LiB⁷⁺ at a bond length of 4, 5dπ state: a lower bound for an excited state, by cutting at its nodes

An electron moves around two fixed nuclei on the z axis: A, of charge 5, at z = −2, and B, of charge 3, at z = 2. The boron nucleus is A, not B. The electron's distances are a from A and b from B. In atomic units, without the constant Coulomb energy between A and B,
  H = −∇²/2 + V, with V = −5/a − 3/b.
Use the prolate spheroidal coordinates λ = (a + b)/4 and μ = (a − b)/4, and let p = λ² − μ², so that λ ≥ 1, −1 ≤ μ ≤ 1 and V = μ/p − 4λ/p. The eigenfunctions with angular momentum 1 about the axis can be taken to be (x + iy) times a function of λ times a function of μ. E is the energy of the one with two nodes in λ and one node in μ, named here by its united-atom limit. Numerically, E ≈ −1.01580 (computed). The task is to prove E ≥ −1.02 without a basis set.

With the factor x + iy taken out, 8p(H + 1.02) acts as the sum of
  L = −(λ² − 1)∂²/∂λ² − 4λ∂/∂λ + 8.16λ² − 32λ and
  M = −(1 − μ²)∂²/∂μ² + 4μ∂/∂μ + 8μ − 8.16μ².
Let F be L's eigenvalue with two nodes, and G be M's with one node. If −1.02 is replaced by a higher energy, F + G falls, because p > 0, and it vanishes at E. So the claim is that F + G ≥ 0. Numerically F ≈ −1.637 and G ≈ 1.796, so the two lower bounds can afford to lose 0.159 between them.

To bound an eigenvalue with n nodes, cut the range at any n points. Vanishing there is n conditions, so by the min–max principle the eigenvalue is at least the lowest of the pieces' own lowest eigenvalues, for functions that vanish at the cuts. Nothing is lost if the cuts are at the true nodes. By Barta's inequality, a piece's lowest eigenvalue is at least the infimum of w = Lφ/φ, or Mφ/φ, for any smooth φ that is positive inside it. Take φ to be exp(−S) times a factor that vanishes at the cuts, with separate coefficients in S on each piece. Each round works on one variable, and first tries moving its cuts, if any are free to move. If there are none, or that wins back too little of the loss, it adds a term instead. The terms to try are drawn at random from a short list, with some constants sized from the computed mean of λ on its outermost piece. They are judged by the total over the pieces, since moving the cuts can share out a gain. Optimized values are only computed. The losses come from the printed numbers, as does the final percentage, which is rounded up.

A hydrogen-like 5d orbital with this energy has its radial nodes at r ≈ 1.52 and 3.38. At that distance from the axis in the midplane, λ = √(1 + 0.25r²), so first cut at λ = 1.3 and 2.
On 1 ≤ λ ≤ 1.3, with φ = (1.3 − λ) exp(−αλ),
  w = −α²(λ² − 1) + (4α − 32)λ + 8.16λ² − 2α(λ² − 1)/(1.3 − λ) + 4λ/(1.3 − λ).
The best choice is α ≈ 3.33, for which inf w ≈ 2.0.
On 1.3 ≤ λ ≤ 2, with φ = (2 − λ)(λ − 1.3) exp(−αλ),
  w = −α²(λ² − 1) + (4α − 32)λ + 8.16λ² − (2 + 13.2λ − 10λ²)/((2 − λ)(λ − 1.3)) + 2α(3.3 − 2λ)(λ² − 1)/((2 − λ)(λ − 1.3)).
The best choice is α ≈ 2.54, for which inf w ≈ 3.1.
On λ ≥ 2, with φ = (λ − 2) exp(−αλ),
  w = −α²(λ² − 1) + (4α − 32)λ + 8.16λ² + 2α(λ² − 1)/(λ − 2) − 4λ/(λ − 2).
The best choice is α ≈ 1.94, for which inf w ≈ −10.5.

First cut μ at the node of the united atom's spherical harmonic, μ = 0.
On −1 ≤ μ ≤ 0, with φ = −μ exp(−αμ),
  w = 2α(1 − μ²)/μ + 4 − α²(1 − μ²) + (8 − 4α)μ − 8.16μ².
The best choice is α ≈ 0.000, for which inf w ≈ −12.2.
On 0 ≤ μ ≤ 1, with φ = μ exp(−αμ),
  w = 2α(1 − μ²)/μ + 4 − α²(1 − μ²) + (8 − 4α)μ − 8.16μ².
The best choice is α ≈ 0.000, for which inf w ≈ 3.8.

Round 1. The bounds lose 8.9 on F and 14 on G, so work on G. The lowest piece is −1 ≤ μ ≤ 0. A piece's level rises as it shrinks, so adjust the cut numerically, towards equal bounds. Rounded, the new cut is at μ = −0.5, and inf w on the pieces is −2.8 and −2.8.

Round 2. The bounds lose 8.9 on F and 4.6 on G, so work on F. The lowest piece is λ ≥ 2. A piece's level rises as it shrinks, so adjust the cuts numerically, towards equal bounds. Rounded, the new cuts are at λ = 1.38 and 2.29, and inf w on the pieces is −3.51, −3.39 and −3.32.

Round 3. The bounds lose 1.9 on F and 4.6 on G, so work on G. An attempt to move the cut gains little. The piece whose bound is furthest below its own computed level is −0.5 ≤ μ ≤ 1, where the best S is about 1.334μ, for which w is 2.5, 3.5, 3.0, 1.3 and −1.6 at μ = −0.4, −0.1, 0.3, 0.6 and 0.9. Try another term in S:
  term | inf w on each piece
  μ⁴ | −1.14, 1.31
  ln(2 − μ) | −0.96, 2.34
  μ³ | −1.06, 0.48
Keep ln(2 − μ), which has the highest total, so that S = αμ + β ln(2 − μ).

Round 4. The bounds lose 1.9 on F and 2.8 on G, so work on G. The lowest piece is −1 ≤ μ ≤ −0.5. A piece's level rises as it shrinks, so adjust the cut numerically, towards equal bounds. Rounded, the new cut is at μ = −0.59, and inf w on the pieces is 1.658 and 1.667.

Round 5. The bounds lose 1.9 on F and 0.14 on G, so work on F. An attempt to move the cuts gains little. The piece whose bound is furthest below its own computed level is λ ≥ 2.29, where the best S is about 1.86λ, for which w is 647.7, 2.1, −3.0, 23.7 and 154.3 at λ = 2.3, 2.7, 3.3, 5 and 8.2. Try another term in S:
  term | inf w on each piece
  1/λ | −3.20, −2.91, 0.77
  1/(1 + λ) | −3.17, −2.89, 0.31
  ln(λ) | −3.18, −2.89, −0.48
Keep 1/λ, which has the highest total, so that S = αλ + β/λ.

Round 6. The bounds lose 1.6 on F and 0.14 on G, so work on F. The lowest piece is 1 ≤ λ ≤ 1.38. A piece's level rises as it shrinks, so adjust the cuts numerically, towards equal bounds. Rounded, the new cuts are at λ = 1.355 and 2.2107, and inf w on the pieces is −1.736, −1.738 and −1.738.

Round 7. The bounds lose 0.10 on F and 0.14 on G, so work on G. An attempt to move the cut gains little. The piece whose bound is furthest below its own computed level is −0.59 ≤ μ ≤ 1, where the best S is about 3.374μ + 4.05 ln(2 − μ), for which w is 1.69, 1.74, 1.71, 1.77 and 3.38 at μ = −0.5, −0.2, 0.2, 0.6 and 0.9. Try another term in S:
  term | inf w on each piece
  1/(2 + μ) | 1.661, 1.730
  μ⁶ | 1.661, 1.667
  μ³ | 1.662, 1.728
  μ⁴ | 1.661, 1.677
  ln(1 + μ²) | 1.662, 1.782
Keep ln(1 + μ²), which has the highest total, so that S = αμ + β ln(2 − μ) + γ ln(1 + μ²).

Round 8. The bounds lose 0.10 on F and 0.13 on G, so work on G. The lowest piece is −1 ≤ μ ≤ −0.59. A piece's level rises as it shrinks, so adjust the cut numerically, towards equal bounds. Rounded, the new cut is at μ = −0.593, and inf w on the pieces is 1.772 and 1.757.

Round 9. The bounds lose 0.10 on F and 0.039 on G, so work on F. An attempt to move the cuts gains little. The piece whose bound is furthest below its own computed level is 1.355 ≤ λ ≤ 2.2107, where the best S is about 2.389λ + 0.58/λ, for which w is −1.44, −1.61, −1.74, −1.52 and 1.07 at λ = 1.4, 1.59, 1.78, 1.97 and 2.14. Try another term in S:
  term | inf w on each piece
  ln(λ) | −1.647, −1.619, −1.735
  1/(1 + λ) | −1.647, −1.620, −1.733
  ln(5 + λ) | −1.644, −1.625, −1.737
  λ³ | −1.641, −1.639, −1.738
  ln(1 + λ) | −1.645, −1.618, −1.736
On the unbounded piece, λ² or λ³ would send w to −∞, so neither is ever used there, and the last entry in such a row is just the old bound.
Keep ln(1 + λ), which has the highest total, so that S = αλ + β/λ + γ ln(1 + λ).

Round 10. The bounds lose 0.099 on F and 0.039 on G, so work on F. The lowest piece is λ ≥ 2.2107. A piece's level rises as it shrinks, so adjust the cuts numerically, towards equal bounds. Rounded, the new cuts are at λ = 1.3554 and 2.2127, and inf w on the pieces is −1.670, −1.674 and −1.674.

The bounds are now about −1.674 and 1.757, whose sum is safely positive. So it is enough to prove F ≥ −1.7 and G ≥ 1.7. On each piece, try subsets of the terms, and keep the fewest that leave room for rounding. Round their coefficients one at a time, optimizing the rest again. With these rounded coefficients, each piece's inequality is one for a polynomial on an interval, and is proved by Bernstein subdivision:
  1 ≤ λ ≤ 1.3554: φ = (1.3554 − λ) exp(−S) with S = 8.14λ − 1.1/λ − 13 ln(1 + λ) gives w ≥ −1.7
  1.3554 ≤ λ ≤ 2.2127: φ = (2.2127 − λ)(λ − 1.3554) exp(−S) with S = 2.876λ + 0.07/λ − 1.8 ln(1 + λ) gives w ≥ −1.7
  λ ≥ 2.2127: φ = (λ − 2.2127) exp(−S) with S = 2.539λ + 6.5/λ gives w ≥ −1.7
  −1 ≤ μ ≤ −0.593: φ = (−0.593 − μ) exp(−S) with S = 3.36μ + 4 ln(2 − μ) gives w ≥ 1.7
  −0.593 ≤ μ ≤ 1: φ = (0.593 + μ) exp(−S) with S = 2.58μ + 2.4 ln(2 − μ) − 0.2 ln(1 + μ²) gives w ≥ 1.7
Hence F + G ≥ 0, and E ≥ −1.02, which is within 0.42% of the computed E.